Raising a lower bound with T1 and T2 operators, a few at a time: two C–H σ bonds of the molecule OCCC=[SiH2] with its C3–H9 and C3–H10 bonds stretched to 1.80 Å

The molecule C₃H₈OSi (SMILES OCCC=[SiH2], with its heavy atoms numbered from the left), with its C3–H9 and C3–H10 bonds stretched from 1.09 to 1.80 Å. We keep 4 electrons in 4 atom-centred combinations of RHF/6-31G orbitals, and freeze the other 44. They are 1 = sp(C3→H10), 2 = s(H10), 3 = sp(C3→H9), 4 = s(H9).

Let a_p and b_p remove an up and a down electron from orbital p, and E_pq = a_p†a_q + b_p†b_q. Then H = Σ h_pq E_pq + ½ Σ (pq|rs) (E_pq E_rs − δ_qr E_ps) is defined by these rounded integrals, with h_pq = h_qp and (pq|rs) = (qp|rs) = (rs|pq). Any others are set to zero. That can drop small repulsion integrals, apart from their mean field, which we add to h. With that and the rounding, this H is only a model of the active space. Energies are in millihartree.
h11 = −1508, h22 = −1223, h33 = −1512, h44 = −1228, h12 = −139, h13 = −95, h14 = −10, h23 = −10, h24 = −8, h34 = −137
(11|11) = 665, (11|22) = 338, (11|33) = 557, (11|44) = 266, (22|22) = 651, (22|33) = 267, (22|44) = 178, (33|33) = 674, (33|44) = 342, (44|44) = 663
(12|12) = 9, (13|13) = 49, (14|14) = 2, (23|23) = 2, (34|34) = 9
(11|12) = −14, (11|13) = 17, (11|14) = 8, (11|34) = −22, (22|12) = −4, (22|13) = 10, (22|14) = 6, (22|23) = −8, (22|34) = −4, (33|12) = −22, (33|13) = 17, (33|23) = 8, (33|34) = −14, (44|12) = −4, (44|13) = 11, (44|14) = −8, (44|23) = 5, (44|34) = −5
(12|13) = 2, (12|34) = 2, (13|14) = −3, (13|23) = −3, (13|34) = 2

E₀ is the lowest energy of this finite-basis H for 4 electrons with total spin 0. ⟨H⟩ is linear in the moments γ_pq = ⟨E_pq⟩ and Γ(pq|rs) = ⟨E_pq E_rs⟩ − δ_qr γ_ps, the spin-free one- and two-electron reduced density matrices (RDMs). As H is real, we can take the state to be real, with γ_pq = γ_qp and Γ(pq|rs) = Γ(rs|pq) = Γ(qp|sr). Minimizing ⟨H⟩ over all values of the moments that meet a chosen set of necessary conditions is a semidefinite program, and gives a lower bound (the variational 2-RDM method, or bootstrap).

Our operators are the excitations E_pq, the triplet excitations M_pq = √6 b_p†a_q, the singlet pairs S_pq = b_q a_p + b_p a_q, the triplet pairs T_pq = √6 a_q a_p, the hole pairs S† and T†, and c_p = √2 a_p and c†. The square roots only clear fractions. Averaging a state over all directions of its spin leaves γ and Γ unchanged, so we always do so, for trial states too. Then γ and Γ determine the averages of our operators' products, through ⟨a_p†a_q⟩ = γ_pq/2, ⟨a_p†b_r†b_s a_q⟩ = [2Γ(pq|rs) + Γ(ps|rq)]/6 and ⟨a_p†a_r†a_s a_q⟩ = [Γ(pq|rs) − Γ(ps|rq)]/6, and the same with a and b exchanged.

The N-representability conditions that we impose are:
- Sum rules, two for the number of electrons and one for the total spin: Σ γ_pp = 4, Σ_r Γ(pq|rr) = 3γ_pq and Σ_r Γ(pr|rq) = 0.
- The square O†O has ⟨O†O⟩ ≥ 0 for every real combination O of the operators in a chosen basis, so that their moment matrix ⟨A†B⟩ is positive semidefinite. It has a block for each type of operator, and the constant 1 counts as type E. Complete blocks give the P (S, T), Q (S†, T†) and G (E, M) conditions.

For a cubic operator O, the three-body terms cancel in the anticommutator {O†, O} = O†O + OO†, which we take as its square. So ⟨{O†, O}⟩ ≥ 0 is one more condition on the same moments (Erdahl). Cubic operators in the basis get blocks of their own, with entries ⟨{A†, B}⟩. The blocks Ec and Ma hold the products E_pq c_r (spin 1/2) and M_pq a_r (spin 3/2), and if complete they give the T2 condition. Sc and Ta hold S_pq c_r (spin 1/2) and T_pq a_r (spin 3/2), and give T1. Not all are independent, as S_pq c_r + S_qr c_p + S_rp c_q = 0. As in the T2′ condition, block Ec can also take linear operators L′ and L″, through ⟨(O + L′)†(O + L′) + (O + L″)(O + L″)†⟩ ≥ 0.

This H is small enough to diagonalize, so we do that first. To make a trial state, we take the main kets of the exact lowest state, and optimize and round their amplitudes. This trial state, which we don't normalize, gives an upper bound. In its kets, pq creates the singlet pair a_p†b_q† + a_q†b_p†, and pp creates a_p†b_p†.
ψ = 200|12 34⟩ + 131|22 34⟩ + 130|12 44⟩ + 116|11 34⟩ + 113|12 33⟩ + 92|11 44⟩ + 91|22 33⟩ + 69|22 44⟩ + 61|11 33⟩ − 20|11 24⟩ − 20|24 33⟩ + 13|13 24⟩ + 11|14 22⟩ + 11|23 44⟩ − 9|11 23⟩ − 9|14 33⟩ + 5|13 22⟩ + 5|13 44⟩ − 4|11 22⟩ − 4|33 44⟩
Its energy is U ≈ −3969.679, and its correlation energy, counted from the determinant of its most occupied natural orbitals, is 77. The orbitals hold 0.97, 1.03, 0.97 and 1.03 electrons. By the gap we mean U minus the lower bound, and by a gain or loss a rise or fall of the lower bound. We also use E₀ to judge our progress and decide when to stop.

We start with every linear and quadratic operator in the basis. The bound is then −3971.689.

At each step we look for single operators or small groups that would rule out the current minimizer, and shortlist them, mainly by cheap estimates that use ψ. We try each candidate by solving again, and keep the one that raises the bound most per operator. Those that we show or work through are picked afterwards: the winner, and a sample that favours large gains and violations. Choices are made before rounding, and ties or very near ties are broken arbitrarily. Gains, losses and computed bounds follow from the rounded gaps, so a very small gain or loss shows as zero. Moments, matrix entries, weights and other diagnostics are each rounded from unrounded values, so they can disagree in the last digits, or show as zero when small. Numbers are computed in floating point unless they are called proved. Proved bounds are rounded outwards, and the windows between them come from the printed numbers, as do percentages. By the minimizer we mean the optimal moments, taken near their analytic centre if they aren't unique.

The dual solution is a certificate: it writes ⟨H⟩ as the bound plus nonnegative terms, such as weighted squares. A term's slack is its value in ψ, so the slacks add up to the gap and show where the bound, or ψ, falls short. In a tight certificate, an operator's square can therefore have a large weight only if the operator nearly annihilates ψ. A certificate's split into squares isn't unique, so squares that we quote in different places can come from different splits. If a square averages to −v at the minimizer, forcing it up to zero should raise the bound by about kv²/2, where k is its stiffness. A new operator often gains more than that, since it allows other squares too. One extra solve gives the stiffness of every square: 1/k = gᵀ(∇²Φ)⁻¹g, where g is the gradient of that average with respect to the independent moments, and Φ = −μ Σ log det is the interior-point solver's barrier, summed over the blocks and scalar inequalities, at the central path's point with μ = gap/200.

Step 1. The gap is 2.010. We try 22 candidates, and show 9.
Terms with most slack, taking at most one from each block: the square of E11 + 0.96 E33 − 0.3 E12 − 1.84 + … with weight 204 has 0.5; the square of M33 + 0.55 M44 + 0.47 M22 − 0.39 M21 + … with weight 51 has 0.38; the square of S13 − 0.7 S23 − 0.7 S14 + 0.7 S24 + … with weight 14 has 0.17.
add | lowest eigenvector of the enlarged matrix | eigenvalue −v | eigenvector's square in ψ | k | kv²/2 | gain
M11a2, M32a3, M41a2 | 0.8 M11a2 − 0.6 M41a2 + 0.08 M32a3 | −0.010 | 0.0038 | 4300 | 0.22 | 0.244
M11a2, M32a3, M41a2, M43a4 | 0.8 M11a2 − 0.5 M41a2 + 0.4 M43a4 + 0.1 M32a3 | −0.013 | 0.0013 | 6200 | 0.52 | 0.694
M11a4, M12a3, M33a4, M42a3 | M33a4 + 0.2 M12a3 − 0.2 M11a4 + 0.06 M42a3 | −0.014 | 0.0031 | 2500 | 0.25 | 0.461
M11a4, M23a4, M33a4 | 0.8 M33a4 − 0.6 M23a4 − 0.08 M11a4 | −0.010 | 0.0038 | 4400 | 0.22 | 0.239
S11c2, S13c4, S14c3, S22c3 | 0.7 S13c4 − 0.5 S14c3 − 0.5 S11c2 − 0.1 S22c3 | −0.017 | 0.0058 | 3500 | 0.51 | 0.444
S13c2, S22c1 | S22c1 + 0.1 S13c2 | −0.0023 | 0.0011 | 16000 | 0.042 | 0.044
S13c2, S23c1, S23c4 | 0.8 S13c2 − 0.6 S23c1 + 0.1 S23c4 | −0.014 | 0.0031 | 4100 | 0.40 | 0.466
S13c2, S23c1, S44c1 | 0.8 S13c2 − 0.6 S23c1 − 0.08 S44c1 | −0.013 | 0.0050 | 3400 | 0.29 | 0.321
S13c4, S14c2, S14c3 | 0.8 S13c4 − 0.6 S14c3 + 0.1 S14c2 | −0.014 | 0.0032 | 4200 | 0.41 | 0.459
We keep M11a2, M32a3, M41a2 and M43a4. The new certificate has M32a3 in the square of M11a2 + 0.66 M43a4 − 0.65 M41a2 + 0.14 M32a3, with weight 46, and its cross terms with M32a3 supply 25 of the coefficient 49 of Γ(13|31) in ⟨H⟩.

Step 2. The gap is 1.316. We try 26 candidates, and show 8.
Terms with most slack: the square of E11 + 0.93 E33 − 0.29 E12 − 1.87 + … with weight 237 has 0.47.
The off-diagonal moments that lower the minimizer's energy most, relative to ψ, are γ13 = 0.090 (0.086 in ψ; coefficient −190 in ⟨H⟩, counting every term with this moment), Γ(13|13) = −0.010 (0.000 in ψ; coefficient 49 in ⟨H⟩) and Γ(11|34) = 0.875 (0.871 in ψ; coefficient −44 in ⟨H⟩).
For A = S22c1 and B = S13c2,
⟨{A†, A}⟩ = 8 − 4γ11 − 8γ22 + 4Γ(11|22) + 4Γ(22|22) = 0.0093
⟨{A†, B}⟩ = 2γ23 − 2Γ(11|23) − 2Γ(12|31) − 2Γ(22|23) = −0.0819, ⟨{B†, B}⟩ = 4 − 2γ11 − 2γ22 − 2γ33 + Γ(11|22) + 2Γ(11|33) + 2Γ(13|31) + Γ(22|33) = 0.62
So O = A + 0.13B has ⟨{O†, O}⟩ = −0.0015, against 0.0012 in ψ.
Adding S13c2 and S22c1 would give the enlarged matrix the lowest eigenvalue −0.0016, whose eigenvector's square has stiffness 12000, which suggests a gain of 0.015. They gain 0.015, though neither helps alone.
Other candidates:
add | eigenvector | −v | in ψ | k | kv²/2 | gain
M11a3 | 0.8 M41a2 + 0.6 M11a2 + 0.07 M11a3 + … | −0.0060 | 0.0024 | 5300 | 0.10 | 0.185
M11a4, M23a4 | 0.7 M23a4 + 0.5 M41a2 + 0.4 M43a4 + 0.4 M11a2 + … | −0.00087 | 0.00085 | 9300 | 0.004 | 0.017
M11a4, M31a2, M32a4 | 0.9 M31a2 + 0.2 M41a2 + 0.2 M32a4 + 0.09 M11a2 + … | −0.0053 | 0.0026 | 8600 | 0.12 | 0.172
M21a4 | 0.7 M11a2 + 0.7 M41a2 + 0.3 M43a4 − 0.07 M21a4 + … | −0.0038 | 0.0015 | 12000 | 0.087 | 0.163
M22a3 | 0.8 M41a2 + 0.5 M11a2 − 0.07 M22a3 + 0.05 M43a4 + … | −0.0059 | 0.0025 | 5200 | 0.091 | 0.185
S13c2, S22c1, S23c1 | 0.8 S22c1 + 0.5 S13c2 − 0.4 S23c1 | −0.011 | 0.0027 | 1500 | 0.091 | 0.106
S13c2, S33c1, S33c4 | S33c4 + 0.2 S33c1 − 0.1 S13c2 | −0.0069 | 0.0039 | 5300 | 0.13 | 0.140
We keep M11a3, which takes two electrons from sp(C3→H10) and sp(C3→H9) and puts one into sp(C3→H10). To see why M11a2 and M11a3 go together, note that M11a2|14 22⟩ = −M11a3|12 34⟩. These kets have amplitudes 11 and 200 in ψ, so they cancel in M11a2 + 0.055 M11a3. Its square averages to 0.0076 in ψ, against 0.012 for M11a2 alone. The new certificate has M11a3 in the square of M41a2 + 0.56 M11a2 + 0.37 M43a4 + 0.03 M11a3 + …, with weight 63.

Step 3. The gap is 1.131. We try 23 candidates, and show 10.
(a) The minimizer has Γ(11|44) = 1.038 (1.030 in ψ) and Γ(14|41) = −0.456 (−0.461 in ψ; coefficient 2 in ⟨H⟩). For A = M41a2, B = M13a4, C = M11a3 and D = M32a3,
⟨{A†, A}⟩ = 3γ44 + Γ(11|22) − 2Γ(11|44) − Γ(12|21) − Γ(14|41) − 2Γ(22|44) − Γ(24|42) = 0.00709
⟨{A†, B}⟩ = 0, ⟨{B†, B}⟩ = 3γ11 − 2Γ(11|33) − 2Γ(11|44) − Γ(13|31) − Γ(14|41) + Γ(33|44) − Γ(34|43) = 0.0198
⟨{A†, C}⟩ = −Γ(13|24) − 2Γ(14|23) = −0.0558, ⟨{B†, C}⟩ = 3Γ(11|14) + Γ(13|34) − Γ(14|33) = 0.186, ⟨{C†, C}⟩ = 3γ11 − 3Γ(11|11) − Γ(11|33) − 2Γ(13|31) = 2.23
⟨{A†, D}⟩ = 2Γ(13|34) + Γ(14|33) = 0.109, ⟨{B†, D}⟩ = 2Γ(13|24) + Γ(14|23) = 0.044, ⟨{C†, D}⟩ = −Γ(11|23) − 2Γ(12|31) = −0.11, ⟨{D†, D}⟩ = 3γ33 − Γ(22|33) − 2Γ(23|32) − 3Γ(33|33) = 2.00
So O = A − 0.5B + 0.06C − 0.04D has ⟨{O†, O}⟩ = −0.0010, against 0.00067 in ψ.
Adding M13a4 would give eigenvalue −0.0015 and stiffness 47000, so we expect 0.053. It gains 0.108.
(b) The minimizer has Γ(14|33) = −0.049 (−0.039 in ψ; coefficient 0 in ⟨H⟩). For A = S33c4 and B = S33c1,
⟨{A†, A}⟩ = 8 − 8γ33 − 4γ44 + 4Γ(33|33) + 4Γ(33|44) = 0.0254
⟨{A†, B}⟩ = −4γ14 + 4Γ(14|33) = −0.1659, ⟨{B†, B}⟩ = 8 − 4γ11 − 8γ33 + 4Γ(11|33) + 4Γ(33|33) = 1
So O = A + 0.17B has ⟨{O†, O}⟩ = −0.0021, against 0.0019 in ψ.
Adding S33c1 and S33c4 would give eigenvalue −0.0020 and stiffness 11000, so we expect 0.022. They gain 0.023, though neither helps alone.
Gains from other candidates: M12a4 → 0.090; M12a4 and M41a3 → 0.188; M13a4, M22a3 and M41a3 → 0.198; M13a4, M31a4 and M41a3 → 0.220; M13a4 and M41a3 → 0.198; M31a2 → 0.011; M32a4 → 0.029; M42a3 → 0.021.
We keep M13a4, which takes two electrons from sp(C3→H9) and s(H9) and puts one into sp(C3→H10). The new certificate has M13a4 in the square of M41a2 − 0.45 M13a4 − 0.34 M43a4 − 0.27 M11a2 + …, with weight 89.

Step 4. The gap is 1.023. We try 24 candidates, and show 7.
The minimizer has γ14 = −0.012 (0.001 in ψ; coefficient −20 in ⟨H⟩) and Γ(13|34) = 0.080 (0.070 in ψ; coefficient 4 in ⟨H⟩). For A = M43a4, B = M13a4, C = M41a3 and D = M11a3,
⟨{A†, A}⟩ = 3γ44 − Γ(33|44) − 2Γ(34|43) − 3Γ(44|44) = 0.0269
⟨{A†, B}⟩ = 3γ14 − Γ(13|34) − 2Γ(14|33) − 3Γ(14|44) = 0.0041, ⟨{B†, B}⟩ = 3γ11 − 2Γ(11|33) − 2Γ(11|44) − Γ(13|31) − Γ(14|41) + Γ(33|44) − Γ(34|43) = 0.0198
⟨{A†, C}⟩ = Γ(13|34) − Γ(14|33) + 3Γ(14|44) = 0.1213, ⟨{B†, C}⟩ = 3Γ(14|14) = −0.009, ⟨{C†, C}⟩ = 3γ44 + Γ(11|33) − 2Γ(11|44) − Γ(13|31) − Γ(14|41) − 2Γ(33|44) − Γ(34|43) = 0.75
⟨{A†, D}⟩ = Γ(11|44) + 2Γ(14|41) = 0.119, ⟨{B†, D}⟩ = 3Γ(11|14) + Γ(13|34) − Γ(14|33) = 0.181, ⟨{C†, D}⟩ = 3γ14 − 3Γ(11|14) − Γ(13|34) − 2Γ(14|33) = −0.055, ⟨{D†, D}⟩ = 3γ11 − 3Γ(11|11) − Γ(11|33) − 2Γ(13|31) = 2.22
So O = A + 0.6B − 0.16C − 0.1D has ⟨{O†, O}⟩ = −0.0040, against 0.00072 in ψ.
Adding M41a3 would give eigenvalue −0.0057 and stiffness 4900, so we expect 0.080. It gains 0.090.
Other candidates:
add | eigenvector | −v | in ψ | k | kv²/2 | gain
M12a4, M31a4, M41a3 | 0.6 M13a4 − 0.4 M41a3 − 0.4 M31a4 − 0.3 M41a2 + … | −0.010 | 0.0024 | 1800 | 0.090 | 0.154
M21a4 | 0.8 M13a4 − 0.4 M11a2 − 0.4 M43a4 + 0.2 M21a4 + … | −0.0026 | 0.00019 | 7000 | 0.024 | 0.039
M22a4 | 0.6 M11a2 − 0.5 M41a2 + 0.5 M43a4 + 0.012 M22a4 + … | −0.00027 | 0.00045 | 89000 | 0.003 | 0.010
M31a4, M41a3 | 0.5 M43a4 + 0.4 M13a4 − 0.4 M41a2 − 0.4 M41a3 + … | −0.0088 | 0.0025 | 1900 | 0.074 | 0.112
M33a4 | 0.8 M41a2 − 0.4 M13a4 − 0.3 M11a2 + 0.2 M33a4 + … | −0.00049 | 0.00043 | 33000 | 0.004 | 0.015
S33c1, S33c4 | S33c4 + 0.2 S33c1 | −0.0019 | 0.0018 | 7400 | 0.013 | 0.014
We keep M41a3, which takes two electrons from sp(C3→H10) and sp(C3→H9) and puts one into s(H9). Note that (M43a4)†|11 24⟩ = −(M41a3)†|12 44⟩. These kets have amplitudes −20 and 130 in ψ, so they cancel in the adjoint of M43a4 − 0.15 M41a3. Its square averages to 0.0087 in ψ, against 0.027 for M43a4 alone. The new certificate has M41a3 in the square of M43a4 + 0.9 M13a4 − 0.63 M11a2 − 0.26 M41a3 + …, with weight 12.

Step 5. The gap is 0.933. We try 23 candidates, and show 8.
Slack in each block or other part of the certificate, leaving out any that rounds to zero: E 0.78, M 0.04, S 0.02, S† 0.07, Ma 0.02.
Off the diagonal, the energy is lowered most by γ23 = 0.013 (0.001 in ψ; coefficient −20 in ⟨H⟩), γ13 = 0.0866 (0.0855 in ψ; coefficient −190 in ⟨H⟩) and Γ(14|22) = 0.004 (0.018 in ψ; coefficient 12 in ⟨H⟩).
The minimizer has Γ(11|44) = 1.038 (1.030 in ψ). For A = M41a2, B = M32a3, C = M32a4 and D = M11a3,
⟨{A†, A}⟩ = 3γ44 + Γ(11|22) − 2Γ(11|44) − Γ(12|21) − Γ(14|41) − 2Γ(22|44) − Γ(24|42) = 0.00671
⟨{A†, B}⟩ = 2Γ(13|34) + Γ(14|33) = 0.1056, ⟨{B†, B}⟩ = 3γ33 − Γ(22|33) − 2Γ(23|32) − 3Γ(33|33) = 2.02
⟨{A†, C}⟩ = 3Γ(14|34) = −0.0212, ⟨{B†, C}⟩ = Γ(22|34) − Γ(23|42) − 3Γ(33|34) = 0.101, ⟨{C†, C}⟩ = 3γ33 − 2Γ(22|33) + Γ(22|44) − Γ(23|32) − Γ(24|42) − 2Γ(33|44) − Γ(34|43) = 0.75
⟨{A†, D}⟩ = −Γ(13|24) − 2Γ(14|23) = −0.0466, ⟨{B†, D}⟩ = −Γ(11|23) − 2Γ(12|31) = −0.10, ⟨{C†, D}⟩ = 0, ⟨{D†, D}⟩ = 3γ11 − 3Γ(11|11) − Γ(11|33) − 2Γ(13|31) = 2.21
So O = A − 0.05B + 0.04C + 0.02D has ⟨{O†, O}⟩ = −0.00048, against 0.0012 in ψ.
Adding M32a4 would give eigenvalue −0.0014 and stiffness 19000, so we expect 0.019. It gains 0.042.
Other candidates:
add | eigenvector | −v | in ψ | k | kv²/2 | gain
M12a3, M21a3, M32a4, M41a4, M42a3 | 0.6 M42a3 + 0.5 M32a4 − 0.4 M11a2 + 0.2 M21a3 + … | −0.0081 | 0.0010 | 740 | 0.024 | 0.253
M12a4 | 0.7 M13a4 − 0.4 M11a2 − 0.4 M43a4 − 0.2 M12a4 + … | −0.0023 | 0.00044 | 4900 | 0.013 | 0.020
M21a2 | 0.7 M43a4 + 0.5 M13a4 + 0.4 M41a2 − 0.2 M21a2 + … | −0.00086 | 0.00046 | 22000 | 0.008 | 0.020
M31a2 | 0.7 M41a2 − 0.6 M11a2 + 0.3 M43a4 − 0.2 M31a2 + … | −0.0014 | 0.00078 | 5800 | 0.006 | 0.013
M31a4 | 0.9 M41a2 + 0.3 M31a4 + 0.2 M41a3 − 0.1 M32a3 + … | −0.0018 | 0.0014 | 3200 | 0.005 | 0.022
S11c4, S22c4, S23c4, S24c3, S33c4 | 0.6 S24c3 − 0.6 S33c4 − 0.4 S23c4 + 0.3 S22c4 + … | −0.011 | 0.0014 | 980 | 0.059 | 0.065
S22c4, S23c4, S24c3, S33c4 | 0.6 S33c4 − 0.6 S24c3 + 0.4 S23c4 − 0.1 S22c4 | −0.0075 | 0.00085 | 1600 | 0.045 | 0.048
We keep M12a3, M21a3, M32a4, M41a4 and M42a3. The new certificate has M41a4 in the square of M42a3 + 0.8 M32a4 − 0.24 M41a4 − 0.14 M41a3 + …, with weight 42, and its cross terms with M41a4 supply −8.6 of the coefficient −10 of Γ(34|44) in ⟨H⟩.

Step 6. The gap is 0.680. We try 20 candidates, and show 8.
Slack by part: E 0.50, M 0.04, S 0.03, S† 0.05, Ma 0.06.
Terms with most slack: the square of E11 + 0.51 E33 − 0.46 E22 − 0.95 + … with weight 161 has 0.38.
The minimizer has Γ(11|11) = 0.2653 (0.2684 in ψ) and Γ(12|13) = 0.0478 (0.0453 in ψ; coefficient 4 in ⟨H⟩). For A = S11c2, B = S22c3 and C = S14c2,
⟨{A†, A}⟩ = 8 − 8γ11 − 4γ22 + 4Γ(11|11) + 4Γ(11|22) = 0.0287
⟨{A†, B}⟩ = −4Γ(12|13) = −0.1910, ⟨{B†, B}⟩ = 8 − 8γ22 − 4γ33 + 4Γ(22|22) + 4Γ(22|33) = 1.281
⟨{A†, C}⟩ = −4γ14 + 4Γ(11|14) + 2Γ(14|22) = 0.121, ⟨{B†, C}⟩ = −2Γ(12|43) − 2Γ(13|42) = −0.928, ⟨{C†, C}⟩ = 4 − 2γ11 − 2γ22 − 2γ44 + Γ(11|22) + 2Γ(11|44) + 2Γ(14|41) + Γ(22|44) = 0.82
So O = A + 0.23B + 0.1C has ⟨{O†, O}⟩ = −0.0017, against 0.0012 in ψ.
Adding S11c2, S14c2 and S22c3 would give eigenvalue −0.0016 and stiffness 6900, so we expect 0.009. They gain 0.013, though none of them helps alone.
Other candidates:
add | eigenvector | −v | in ψ | k | kv²/2 | gain
M12a4, M31a4 | 0.6 M31a4 − 0.5 M13a4 + 0.5 M41a3 + 0.3 M41a2 + … | −0.0069 | 0.00039 | 2500 | 0.060 | 0.122
M21a4 | 0.8 M13a4 − 0.3 M42a3 − 0.3 M32a4 + 0.2 M21a4 + … | −0.0030 | 0.00043 | 9500 | 0.043 | 0.068
M23a4 | 0.8 M23a4 + 0.3 M32a4 + 0.3 M42a3 + 0.3 M12a3 + … | −0.0050 | 0.00018 | 1900 | 0.024 | 0.049
M31a2 | 0.8 M31a2 + 0.3 M11a2 + 0.3 M21a3 + 0.3 M12a3 + … | −0.0045 | 0.00052 | 2800 | 0.028 | 0.037
M31a3 | 0.5 M42a3 + 0.5 M32a4 + 0.5 M31a3 + 0.4 M41a4 + … | −0.0029 | 0.00031 | 10000 | 0.042 | 0.066
M33a4 | 0.7 M33a4 − 0.4 M21a3 − 0.4 M12a3 − 0.3 M13a4 + … | −0.0038 | 0.00034 | 4300 | 0.031 | 0.032
S11c2, S22c3, S44c3 | 0.9 S11c2 + 0.4 S44c3 + 0.1 S22c3 | −0.0012 | 0.00081 | 18000 | 0.013 | 0.020
We keep M21a4, which takes two electrons from sp(C3→H10) and s(H9) and puts one into s(H10). Note that (M13a4)†|11 24⟩ = (M21a4)†|22 34⟩. These kets have amplitudes −20 and 131 in ψ, so they cancel in the adjoint of M13a4 + 0.15 M21a4. Its square averages to 0.0014 in ψ, against 0.021 for M13a4 alone. The new certificate has M21a4 in the square of M13a4 − 0.43 M42a3 − 0.37 M41a2 + 0.2 M21a4 + …, with weight 28.

Step 7. The gap is 0.612. We try 14 candidates, and show 9.
add | eigenvector | −v | in ψ | k | kv²/2 | gain
M12a4 | 0.6 M21a4 + 0.4 M12a4 − 0.4 M11a2 + 0.3 M41a2 + … | −0.0038 | 0.00054 | 7300 | 0.053 | 0.093
M12a4, M22a4, M31a4 | 0.5 M21a4 + 0.5 M31a4 + 0.4 M12a4 + 0.4 M41a2 + … | −0.0087 | 0.00073 | 3000 | 0.11 | 0.265
M12a4, M31a4 | 0.5 M31a4 + 0.5 M41a2 + 0.4 M21a4 + 0.4 M41a3 + … | −0.0076 | 0.00049 | 2600 | 0.075 | 0.153
M21a2 | 0.7 M21a2 − 0.5 M41a2 − 0.4 M32a4 − 0.3 M42a3 + … | −0.0036 | 0.00011 | 5700 | 0.037 | 0.050
M22a4 | 0.6 M12a3 + 0.5 M21a3 − 0.3 M42a3 + 0.1 M22a4 + … | −0.0039 | 0.00053 | 8800 | 0.067 | 0.100
M31a2 | 0.7 M31a2 + 0.6 M11a2 + 0.3 M21a3 + 0.3 M12a3 + … | −0.0029 | 0.00033 | 6000 | 0.025 | 0.033
M31a3 | 0.5 M31a3 + 0.5 M41a2 + 0.4 M41a4 + 0.4 M42a3 + … | −0.0027 | 0.00018 | 12000 | 0.044 | 0.050
M31a4 | 0.6 M41a2 + 0.5 M31a4 + 0.5 M41a3 + 0.3 M11a2 + … | −0.0048 | 0.00036 | 3800 | 0.044 | 0.049
M33a4 | 0.6 M33a4 − 0.4 M21a3 − 0.4 M12a3 − 0.3 M42a3 + … | −0.0048 | 0.00045 | 5100 | 0.059 | 0.059
We keep M22a4, which takes two electrons from s(H10) and s(H9) and puts one into s(H10).

Step 8. The gap is 0.512. We try 11 candidates, and show 6.
add | eigenvector | −v | in ψ | k | kv²/2 | gain
M12a4 | 0.6 M21a4 + 0.5 M13a4 + 0.5 M12a4 + 0.2 M43a4 + … | −0.0038 | 0.00048 | 5300 | 0.038 | 0.064
M12a4, M31a4 | 0.5 M31a4 + 0.5 M21a4 + 0.5 M12a4 + 0.4 M41a3 + … | −0.0067 | 0.00054 | 2500 | 0.056 | 0.165
M21a2 | 0.6 M21a2 − 0.4 M41a2 − 0.4 M12a3 − 0.3 M32a4 + … | −0.0033 | 0.00019 | 9200 | 0.050 | 0.043
M31a3 | 0.5 M31a3 + 0.4 M41a4 + 0.4 M41a2 + 0.4 M32a4 + … | −0.0025 | 0.00021 | 16000 | 0.050 | 0.043
M31a4 | 0.6 M41a2 + 0.5 M31a4 + 0.4 M41a3 − 0.3 M13a4 + … | −0.0034 | 0.00021 | 3900 | 0.023 | 0.043
M33a4 | 0.7 M33a4 − 0.5 M42a3 − 0.4 M32a4 − 0.2 M21a3 + … | −0.0035 | 0.00030 | 3800 | 0.023 | 0.035
We keep M12a4 and M31a4. Note that (M41a3)†|12 44⟩ = −(M31a4)†|12 33⟩. These kets have amplitudes 130 and 113 in ψ, so they cancel in the adjoint of M41a3 + 1.2 M31a4. Its square averages to 0.15 in ψ, against 0.77 for M41a3 alone. The new certificate has M31a4 in the square of M31a4 + 0.95 M41a3 + 0.72 M12a4 + 0.39 M32a4 + …, with weight 16, and its cross terms with M31a4 supply −25 of the coefficient −44 of Γ(12|33) in ⟨H⟩.

Step 9. The gap is 0.347. We try 15 candidates, and show 7.
Terms with most slack: the square of E33 + 0.95 E11 − 0.29 E34 − 1.84 + … with weight 102 has 0.16; the square of S13† + 0.92 S24† + 0.77 S33† + 0.76 S14† + … with weight 10 has 0.09.
add | eigenvector | −v | in ψ | k | kv²/2 | gain
M11a4 | 0.5 M11a4 + 0.5 M22a4 + 0.4 M42a3 + 0.3 M32a4 + … | −0.00037 | 0.00014 | 48000 | 0.003 | 0.007
M21a2 | 0.7 M21a2 + 0.4 M21a3 − 0.4 M41a2 + 0.4 M12a3 + … | −0.0011 | 0.00012 | 6900 | 0.004 | 0.006
M21a2, M31a2, M31a3 | 0.5 M21a2 + 0.5 M31a2 + 0.4 M21a3 − 0.3 M41a4 + … | −0.0019 | 0.00010 | 3500 | 0.006 | 0.011
M23a4 | 0.7 M23a4 + 0.5 M43a4 + 0.3 M12a3 + 0.2 M21a3 + … | −0.00075 | 0.000075 | 10000 | 0.003 | 0.005
M23a4, M33a4 | 0.6 M23a4 − 0.6 M33a4 + 0.3 M43a4 + 0.2 M21a3 + … | −0.0016 | 0.00005 | 6900 | 0.009 | 0.014
M31a3 | 0.5 M41a4 + 0.5 M31a3 + 0.4 M41a2 − 0.4 M21a3 + … | −0.00080 | 0.00010 | 14000 | 0.004 | 0.006
S13c2, S22c1, S23c1 | 0.9 S22c1 + 0.3 S13c2 − 0.2 S23c1 | −0.00013 | 0.0010 | 9300 | <0.001 | 0.000
We keep M11a4, which takes two electrons from sp(C3→H10) and s(H9) and puts one into sp(C3→H10). Note that M11a4|12 34⟩ = −M22a4|12 34⟩ and M11a4|13 24⟩ = M22a4|12 34⟩. In ψ, |12 34⟩ and |13 24⟩ have amplitudes 200 and 13, so they cancel in M11a4 + 0.94 M22a4. Its square averages to 0.007 in ψ, against 2.0 for M11a4 alone. The new certificate has M11a4 in the square of M11a2 − 0.59 M11a4 + 0.58 M41a3 − 0.58 M22a4 + …, with weight 20.

Step 10. The gap is 0.340. We try 4 candidates.
Slack by part: E 0.161, M 0.005, S 0.023, S† 0.112, Ma 0.039.
add | eigenvector | −v | in ψ | k | kv²/2 | gain
M21a2 | 0.5 M41a2 − 0.5 M21a2 − 0.4 M11a2 − 0.3 M21a3 + … | −0.00030 | 0.000075 | 15000 | 0.001 | 0.003
M23a4 | 0.8 M23a4 + 0.3 M32a4 + 0.3 M42a3 + 0.2 M12a3 + … | −0.00072 | 0.000076 | 14000 | 0.004 | 0.007
M31a2 | 0.6 M31a2 + 0.4 M32a4 + 0.4 M12a3 + 0.3 M21a3 + … | −0.00050 | 0.00017 | 20000 | 0.003 | 0.006
M31a3 | 0.5 M41a2 − 0.4 M11a2 + 0.4 M41a4 + 0.4 M31a3 + … | −0.00024 | 0.000058 | 26000 | 0.001 | 0.003
We keep M23a4, which takes two electrons from sp(C3→H9) and s(H9) and puts one into s(H10).

At step 9 we also tried adding many operators at once and pruning them, but got no better small group. With 18 operators added, the bound is −3970.012 and the gap is 0.333. We stop here, after trying two more steps and undoing them, because they gain little per operator. The first one's best candidate, M21a2, would gain only 0.003. Adding many operators at once and pruning them gives no better small group.

To judge what completing one block would gain, we can add up kv²/2 over the negative eigenvectors that it would have at the last minimizer:
block | lowest eigenvalue | Σ kv²/2 | gain
Ec | −0.0052 | 0.32 | 0.270
Ma | −0.00015 | 0.002 | 0.007
Sc | −0.00018 | 0.002 | 0.007
Ta | 0 | 0 | 0.000
Completing every cubic block would leave a gap of 0.062.

To see which of the first 9 choices still matter, we take each out of the final basis in turn:
operators | gain when added | loss if removed now
M11a2, M32a3, M41a2, M43a4 | 0.694 | 0.137
M11a3 | 0.185 | 0.046
M13a4 | 0.108 | 0.014
M41a3 | 0.090 | 0.086
M12a3, M21a3, M32a4, M41a4, M42a3 | 0.253 | 0.472
M21a4 | 0.068 | 0.057
M22a4 | 0.100 | 0.018
M12a4, M31a4 | 0.165 | 0.091
M11a4 | 0.007 | 0.009

The sum-of-squares certificate for the conditions that we chose, rounded to rational numbers and verified in exact arithmetic, proves E₀ ≥ −3970.012. These are some of its main squares:
weight | operator | slack
43 | S12† + 0.86 S22† + 0.71 S11† + 0.28 S13† + … | 0.017
64 | M11a2 − 0.34 M22a4 − 0.34 M11a4 + 0.2 M43a4 + … | 0.002
61 | M41a2 − 0.37 M13a4 − 0.24 M31a4 + 0.21 M23a4 + … | 0.002
16 | M12a3 + 0.88 M32a4 + 0.84 M42a3 + 0.82 M21a3 + … | 0.020
14 | M23a4 + 0.32 M11a4 + 0.25 M22a4 − 0.2 M42a3 + … | 0.001
12 | M21a4 + 0.99 M31a4 + 0.96 M41a3 + 0.95 M12a4 + … | 0.015
The operator S12† + S11† puts an electron into the bonding combination of s(H10) and sp(C3→H10), φ2 + φ1 (where φ_p is orbital p), which already holds 1.90 electrons. So its square averages to only 0.17 in ψ, against 1.4 for S12† alone.

With the trial state, we have proved −3970.012 ≤ E₀ ≤ −3969.678, a window of 0.334, or 0.43% of ψ's correlation energy. Our earlier diagonalization gave E₀ ≈ −3969.685, so the lower bound is off by 0.327 and the upper by 0.007.